Saturation field of competing exchange on the stacked anisotropic triangular lattice, J = (−1, 1, 0.5)

Spins 1/2 sit on the infinite stacked anisotropic triangular lattice (identical layers directly above each other). Its 3D cell has one site (A), and A(0,1,0) is A shifted by (0,1,0) cells. Each cell's four bonds form three symmetry classes:
class 1, J₁ = −1: A–A(0,1,0), A–A(1,−1,0) (in a layer, making sheets)
class 2, J₂ = 1: A–A(1,0,0) (in a layer, making chains)
class 3, J₃ = 0.5: A–A(0,0,1) (between layers, making chains)
H = Σ J Sᵢ·Sⱼ − h Σ Sᶻᵢ counts each bond once, with ħ = 1. Bound h*, the least h at which the fully polarized state is a ground state.

Bounds are rounded outwards (lower ones down, upper ones up), and a tiny safety margin can shift even round values. Gaps and percentages come from the printed bounds.

Let p₁, p₂, p₃ average the singlet projector Π = 1/4 − S·S by class, and n average ν = 1/2 − Sᶻ. A cell's energy exceeds the polarized state's by 2p₁ − p₂ − 0.5 p₃ + hn. Since 0 ≤ Πᵢⱼ ≤ νᵢ + νⱼ, and the antiferromagnetic couplings sum to 3 at A, h* ≤ 3.

Give a magnon, or one flipped spin, the amplitudes u = 1 on A, changing sign with each step along the third axis. A bond's Π is then (Δu)²/2, and by class Σ(Δu)² is 0, 0 and 4. So h* ≥ (0.5 × 4)/(2 × 1) = 1.

Each of these optimized states lies below the polarized one for h under its entry, by interval arithmetic.
state | h* ≥
one magnon, with Bloch phases (120°, 60°, 180°) per cell | 1.500
16 unentangled spins, repeated by (3,−1,0) (1,−3,0) (0,0,2), with n = 0.04 | 1.358
one 16-site cluster, repeated by (3,−1,0) (1,−3,0) (0,0,2), with n = 0.07 | 1.360
one 16-site cluster joined by four 4-site gates, repeated by (3,−1,0) (1,−3,0) (0,0,2), with n = 0.08 | 1.362
A search for compact bound states of two, three or four magnons found none that beats one magnon.

Spread the coefficients of 2p₁ − p₂ − 0.5 p₃ + hn over a cluster to make an operator W, perhaps with added terms whose weights cancel over equivalent places. If W ≥ 0, then summing its symmetry copies shows that no state lies below the polarized one, so h* ≤ h. Here are six of 46 clusters tried with tuned weights, each the best trade-off of bound and simplicity in its size range, except V, picked as a weaker contrast:
I, a square with two of its 20 neighbours: A, A(1,0,0), A(1,0,1), A(0,0,1), A(0,1,0), A(0,1,1)
II, a triangle with five of its 15 neighbours: A, A(1,0,0), A(0,1,0), A(1,−1,0), A(1,1,0), A(−1,1,0), A(0,1,1), A(0,1,−1)
III, a square with six of its 20 neighbours: A, A(1,0,0), A(1,0,1), A(0,0,1), A(0,1,0), A(0,1,1), A(1,1,0), A(−1,1,0), A(1,1,1), A(−1,1,1)
IV, a square with eight of its 20 neighbours: A, A(0,1,0), A(0,1,1), A(0,0,1), A(1,0,0), A(−1,1,0), A(1,0,1), A(−1,1,1), A(−1,0,0), A(1,1,0), A(−1,0,1), A(1,1,1)
V, a class-3 bond with ten of its 14 neighbours: A, A(0,0,1), A(0,0,−1), A(0,0,2), A(0,1,0), A(0,−1,0), A(1,−1,0), A(−1,1,0), A(0,1,1), A(0,−1,1), A(1,−1,1), A(−1,1,1)
VI, a class-2 bond with its twelve neighbours: A, A(1,0,0), A(0,1,0), A(1,−1,0), A(−1,0,0), A(2,0,0), A(0,−1,0), A(1,1,0), A(−1,1,0), A(2,−1,0), A(0,0,1), A(0,0,−1), A(1,0,1), A(1,0,−1)
The table has the best h at which a search by Newton's method certified each, to 0.001, with the number of free weights in brackets.
cluster | sites | equal weights | tuned weights | added pair terms | added three-site terms | gap relative to 1.500 | seconds
I | 6 | 2.501 | 1.792 (2) | 1.758 (4) | 1.708 (8) | 14% | 3
II | 8 | 3.849 | 1.658 (7) | 1.656 (13) | 1.639 (26) | 9.3% | 6
III | 10 | 1.721 | 1.582 (6) | 1.557 (18) | 1.537 (74) | 2.5% | 8
IV | 12 | 1.822 | 1.563 (7) | 1.548 (27) | not run | 3.2% | 8
V | 12 | 2.358 | 1.765 (4) | 1.721 (10) | not run | 15% | 13
VI | 14 | 2.955 | 1.535 (9) | 1.514 (29) | not run | 0.93% | 41

At h = 1.54, number the sites of VI from 1 to 14 and share out these weights evenly:
Π, class 1, total 2: 1.036 over 1–3, 1–4, 2–3, 2–4; 0.662 over 1–7, 1–9, 2–8, 2–10; 0.302 over 5–7, 5–9, 6–8, 6–10
Π, class 2, total −1: −0.32 over 1–2; −0.312 over 1–5, 2–6; −0.34 over 3–8, 3–9, 4–7, 4–10; −0.028 over 11–13, 12–14
Π, class 3, total −0.5: −0.5 over 1–11, 1–12, 2–13, 2–14
ν, total 1.54: 0.845 over 1, 2; 0.021 over 3, 4; 0.134 over 5, 6; 0.043 over 7, 8, 9, 10; 0.497 over 11, 12, 13, 14
With 1 to 6 flipped spins, W's lowest levels are 0.00072, 0.00052, 0.00045, 0.010, 0.027, 0.041, and no other sector of flipped spins goes below the least of them. Interval Cholesky factorization proves W ≥ 0.00045 outside the polarized state, where it vanishes, so h* ≤ 1.54. The table's 1.535 comes from a separate certificate at that h, with the weights tuned to seven decimals.

The best upper bound is the table's entry for VI with added pair terms, whose certificate isn't printed. So 1.500 ≤ h* ≤ 1.514. Cluster VI closes 99% of the distance from 3 to 1.500. No state tried beats the single magnon's 1.500, but the bounds leave room for one.